Random springs in a harmonic rectangular lattice: the zero-point energy

Atoms of mass 1 on the infinite rectangular lattice have one displacement x each. A site has 2 horizontal bonds and 2 vertical bonds. A bond costs ½K(x_i − x_j)², with K = 1 (horizontal) and 2 (vertical). Independently, with probability 1/2, each bond has its stiffness multiplied by 4.
Bound the quantum ground-state energy per atom, e, with ħ = 1.

Bounds and ranges, including those in percent, are rounded outwards (lower ends down, upper ends up). Gaps and other percentages come from the printed bounds.

Let ξ = 1 or 4 be the factor on a bond's stiffness, so that ξ_k = ⟨ξᵏ⟩ = 5/2, 17/2, 65/2, 257/2, 1025/2. With D the force-constant matrix in mass-weighted coordinates, e = ½ tr √D per atom. This is 1.16810 to 1.16815 if every ξ = 1, and 2.33621 to 2.33630 if every ξ = 4. It is jointly concave in the ξ's and, as a trace norm, jointly convex in their square roots. By Jensen's inequality, the uniform crystal with ξ = 5/2 gives e ≤ 1.8471, and that with ξ = 9/4 = ⟨√ξ⟩² gives e ≥ 1.7521. The latter is also the energy of two pure domains, up to rounding.

At most μ₀ = 1 mode per atom can have ω > 0. The moments μ_k = tr Dᵏ per atom are sums over closed walks on the springs. Staying on one has the weight K(1/m_i + 1/m_j), and stepping to another at the same atom ±K/m. Using one bond j times brings a factor ξ_j:
μ₁ = 6ξ₁ = 15
μ₂ = 20ξ₂ + 26ξ₁² = 665/2
μ₃ = 72ξ₃ + 252ξ₁ξ₂ + 72ξ₁³ = 8820
μ₄ = 272ξ₄ + 1184ξ₁ξ₃ + 594ξ₂² + 1476ξ₁²ξ₂ + 128ξ₁⁴ = 257481
μ₅ = 1056ξ₅ + 5520ξ₁ξ₄ + 5700ξ₂ξ₃ + 8820ξ₁²ξ₃ + 8700ξ₁ξ₂² + 5040ξ₁³ξ₂ + 480ξ₁⁵ = 7968375

Now 2e sums ω over the modes, and μ_k sums ω²ᵏ. By Hölder's inequality, e ≤ ½√(μ₀μ₁) ≤ 1.9365 and e ≥ ½√(μ₁³/μ₂) ≥ 1.5929. Polynomials that are nonnegative for ω ≥ 0 and have no odd power beyond ω, summed over the modes, do better:
(ω − 3)²(ω − 5)²(ω² + 16ω + 79) = ω⁶ − 83ω⁴ + 3811ω² − 15360ω + 17775 ≥ 0, so 30720e ≤ 17775μ₀ + 3811μ₁ − 83μ₂ + μ₃, or e ≤ 1.8283.
ω(ω − 4)²(ω − 6)²(31ω³ + 620ω² + 4444ω + 12000) = 31ω⁸ − 3368ω⁶ + 137968ω⁴ − 3200256ω² + 6912000ω ≥ 0, so 13824000e ≥ 3200256μ₁ − 137968μ₂ + 3368μ₃ − 31μ₄, or e ≥ 1.7255.

Such polynomials with n double roots need the moments up to μ_2n, and the best roots are Gauss nodes. The moments are exact, from an expansion in the fluctuations of ξ with the listed number of terms.
n | μ_2n/μ_(2n−1) | terms | e ≥ | e ≤ | gap/upper bound | seconds from n − 1 to n
2 | 29.2 | 111 | 1.741 | 1.826 | 4.7% | 0.003
3 | 32.2 | 819 | 1.776 | 1.810 | 1.9% | 0.005
4 | 33.9 | 5708 | 1.7884 | 1.8052 | 0.93% | 0.02
5 | 35.1 | 38428 | 1.7937 | 1.8033 | 0.53% | 0.2
6 | 35.9 | 253320 | 1.7963 | 1.8024 | 0.34% | 1
7 | 36.5 | 1647180 | 1.7978 | 1.8019 | 0.23% | 12
In all, 1.7978 ≤ e ≤ 1.8019.

The random mixture lies 2.6% to 2.9% above two pure domains. At other probabilities, with n = 6:
probability | μ₁ | μ₂ | e ≥ | e ≤ | excess over domains
0.1 | 7.8 | 93.94 | 1.2975 | 1.3041 | 0.9% to 1.5%
0.25 | 10.5 | 174.625 | 1.4917 | 1.4985 | 2.1% to 2.7%
0.75 | 19.5 | 519.625 | 2.0765 | 2.0814 | 1.5% to 1.9%
0.9 | 22.2 | 645.94 | 2.2332 | 2.2376 | 0.6% to 0.9%